A four-state model of the C4–C5 spin correlation in pyridazine, bounded by hand

Pyridazine, C₄H₄N₂, is the planar ring N–N–CH–CH–CH–CH, numbered 1 to 6 in that order. The ring atoms lie on a circle in the yz plane, with z pointing from its centre to the middle of N1–N2 and numbers increasing from +z towards +y, and outside bonds are radial. Its bonds, and their symmetric copies, are N1–N2 = 1.32, N2–C3 = 1.33, C3–C4 = 1.40, C4–C5 = 1.39 and C–H = 1.09 Å. Take the Coulomb Hamiltonian Ĥ of 6 π electrons (36 more are frozen) in 6 orbitals: π₁² π₂² π₃² of Hartree–Fock (RHF) in cc-pVDZ, and the 3 virtual π combinations closest to the STO-3G space. A is the C4–C5 spin correlation, the scalar product of the π spins on the two atoms. Atomic orbitals are the valence STO-3G functions, projected on the active orbitals and Löwdin-orthogonalized.

Keep only the RHF determinant Φ and the normalized parts π₂ π₃ → π₄ π₅ of ĤΦ, π₂ → π₅ of AΦ and π₂² → π₄² of ĤΦ. In that order, rounding defines a finite model. With rows separated by semicolons, the energy above Φ's, in 0.01 Eh, is
H = [0, 10, 0, 9; 10, 78, 2, 0; 0, 2, 40, 1; 9, 0, 1, 67],
and A = −0.18667 + 0.001B, with
B = [0, 34, 124, 118; 34, 122, −56, −60; 124, −56, 89, −84; 118, −60, −84, 117].
Enclose ⟨B⟩ in the lowest eigenvector ψ of H, whose eigenvalue is E₀. Bounds are rounded outwards.

The bounds on s² and 2sΔ, and the second proof's energy U, are rounded up before they are used. Widths and the percentage come from the printed numbers.

Without its first row and column, H has Gershgorin discs that start at 78 − 2 = 76, 40 − 2 − 1 = 37 and 67 − 1 = 66. By interlacing, its second eigenvalue is at least β = 37. The discs of B give −276 ≤ B ≤ 379. A trial vector with mean energy U and variance σ² is within an angle of ψ whose sine s obeys s² ≤ σ²/(σ² + (β − U)²). If B has mean b and variance Δ² in it, splitting ψ along and across it gives b − 2sΔ − s²(b + 276) ≤ ⟨B⟩ ≤ b + 2sΔ + s²(379 − b).

Φ itself has U = b = 0, σ² = 10² + 9² = 181 and Δ² = 34² + 124² + 118² = 30456. So s² ≤ 181/(181 + 37²) ≈ 0.117, 2sΔ ≤ 120, and ⟨B⟩ lies in [−153, 165].

First-order perturbation theory gives (1, −10/78, 0/40, −9/67), and 20 times that rounds to v = (20, −3, 0, −3). Then v·v = 418, Hv = (−57, −34, −9, −21) and Bv = (−456, 494, 2900, 2189), so U = −975/418 ≈ −2.33254, σ² = 4927/418 − U² ≈ 6.3464, b = −17169/418 ≈ −41.074 and Δ² = 13653693/418 − b² ≈ 30980. So s² ≤ 6.3464/(6.3464 + 39.333²) ≈ 0.00409, 2sΔ ≤ 22.6, and ⟨B⟩ lies in [−65, −16].

Correcting each entry but the first by its residual over H_ii − U gives (20, −3 + 41/80.3, 9/42.3, −3 + 28/69.3), and 5 times that rounds to v = (100, −12, 1, −13). Then v·v = 10314, Hv = (−237, 66, 3, 30) and Bv = (−1818, 2660, 14253, 10915), so U = −24879/10314 ≈ −2.412158, σ² = 61434/10314 − U² ≈ 0.13786, b = −341362/10314 ≈ −33.097 and Δ² = 332665958/10314 − b² ≈ 31160. So s² ≤ 0.13786/(0.13786 + 39.412²) ≈ 8.88×10⁻⁵, 2sΔ ≤ 3.33, and ⟨B⟩ lies in [−36.5, −29.7].

A second proof needs no gap. If H + λB − L is positive, its mean in ψ gives λ⟨B⟩ ≥ L − E₀ ≥ L − U, with U = −2.4121 from the last v. Each L is just under the lowest eigenvalue of H + λB, found numerically, at the best of 12 round λ of each sign. For λ = 0.002 and L = −2.4835 that matrix is [2.4835, 10.068, 0.248, 9.236; 10.068, 80.7275, 1.888, −0.12; 0.248, 1.888, 42.6615, 0.832; 9.236, −0.12, 0.832, 69.7175]. Eliminating from the last row up, exactly but shown rounded, leaves [1.25994, 10.0839, 0.13778; 10.0839, 80.72729, 1.88943; 0.13778, 1.88943, 42.65157], then [1.25949, 10.07779; 10.07779, 80.64359], and finally 1.25949 − 10.07779²/80.64359 ≈ 0.0001. All pivots are positive, so ⟨B⟩ ≥ (−2.4835 + 2.4121)/0.002 = −35.7.

For λ = −0.002 and L = −2.3493 that matrix is [2.3493, 9.932, −0.248, 8.764; 9.932, 80.1053, 2.112, 0.12; −0.248, 2.112, 42.1713, 1.168; 8.764, 0.12, 1.168, 69.1153]. Eliminating from the last row up, exactly but shown rounded, leaves [1.238, 9.91678, −0.39611; 9.91678, 80.10509, 2.10997; −0.39611, 2.10997, 42.15156], then [1.23428, 9.93661; 9.93661, 79.99947], and finally 1.23428 − 9.93661²/79.99947 ≈ 7×10⁻⁵. All pivots are positive, so ⟨B⟩ ≤ (−2.3493 + 2.4121)/(−0.002) = −31.4.

The second proof's interval is 1.6 times narrower than the first proof's best. Together they put ⟨B⟩ in [−35.7, −31.4], and this model's ⟨A⟩ in [−0.22237, −0.21807]. Diagonalization (uncertified) gives E₀ = −2.4139, a second eigenvalue of 39.9 against β = 37, and ⟨B⟩ = −33.546, of whose size the width is 13%. With all ¹A₁ states of these orbitals, ⟨A⟩ would be −0.2710; the bounds cover neither the truncation nor the rounding.